Frustrating spins 1 on an edge-capped tetrahedron

All 5 sites have spin s = 1. H = Σ J Sᵢ·Sⱼ over 8 bonds:
J = 2 on 1–5, 2–3, 2–5
J = 1 on 1–3, 1–4, 2–4
J = x on 1–2, 3–4
As x rises from 0, bound the first point x* at which the ground state's total spin changes.

Bounds are rounded outwards (lower ones down, upper ones up), and the intercepts and slopes of the states' lines are rounded up. Percentages come from the printed bounds.

Write H = A + xB. For x ≤ 0, Lieb–Mattis applies to the sublattices {1,2} and {3,4,5}, of spins 2×1 = 2 and 3×1 = 3, so S = 1. Let E be the lowest energy with S = 1, and F that of the other 5 sectors. Certified diagonalization (<0.1 s) gives, at x = 0:
S | multiplets | energy ≥ | slope ⟨B⟩ ≤
0 | 6 | −9.961 | 0.076
1 | 15 | −12.169 | 1.953
2 | 15 | −9.384 | 1.900
3 | 10 | −5.041 | 1.872
4 | 4 | 1.042 | 1.911
The one sector left out has energy ≥ 8.999.

Split B into solvable pieces:
  S₁·S₂ ≥ −1×(1 + 1) = −2
  S₃·S₄ ≥ −1×(1 + 1) = −2
So B ≥ −2 − 2 = −4. By Weyl, F ≥ −9.961 − 4x while E's state at x = 0 gives E ≤ −12.168 + 1.953x, so x* ≥ 2.207/5.953 ≥ 0.370.

E and F are concave, so they lie above their chords and below their states' lines ⟨A⟩ + x⟨B⟩. The spin holds while one of E's lines is under F's chords, and has changed once one of F's lines is under E's chords. A coarse scan first finds the spin changed at x = 1.5, so start there.
x = 1.5: E ≥ −9.47 with line −11.225 + 1.171x, and F ≥ −10.147 (S = 0) with line −9.318 − 0.552x.
  −12.168 + 1.953x minus F's chord is −2.207 at 0 and 0.9085 at 1.5, so x* ≥ 1.5×2.207/3.1155 ≥ 1.06.
  −9.318 − 0.552x minus E's chord is 2.851 at 0 and −0.676 at 1.5, so x* ≤ 1.5×2.851/3.527 ≤ 1.22.
x = 1.1: E ≥ −10.087 with line −12.015 + 1.754x, and F ≥ −10.012 (S = 0) with line −9.799 − 0.193x.
  [0, 1.1] is safe: at worst, at 1.1, −10.085 < −10.012.
  −12.015 + 1.754x minus F's chord is −0.0736 at 1.1 and 0.763 at 1.5, so x* ≥ 1.1 + 0.4×0.0736/0.8366 ≥ 1.1351.
  −9.799 − 0.193x minus E's chord is 0.0757 at 1.1 and −0.6185 at 1.5, so x* ≤ 1.1 + 0.4×0.0757/0.6942 ≤ 1.1437.
x = 1.15: E ≥ −9.9999 with line −11.98 + 1.722x, and F ≥ −10.0222 (S = 0) with line −9.7715 − 0.2178x.
  −11.98 + 1.722x minus F's chord is −0.0738 at 1.1 and 0.0225 at 1.15, so x* ≥ 1.1 + 0.05×0.0738/0.0963 ≥ 1.1383.
  −9.7715 − 0.2178x minus E's chord is 0.07592 at 1.1 and −0.02207 at 1.15, so x* ≤ 1.1 + 0.05×0.07592/0.09799 ≤ 1.1388.

So 1.1383 ≤ x* ≤ 1.1388. The width is 0.044% of the lower end, and Weyl's bound reached 33% of that end. To first order in x, S = 0 would cross at (−9.961 + 12.169)/(1.953 − 0.076) ≈ 1.18. Classical spins start to cant near 1.16. Further diagonalization finds a ground state with S = 0 at x = 1.15, 1.5, 2 and 3; S = 1 at x = 5 and 10.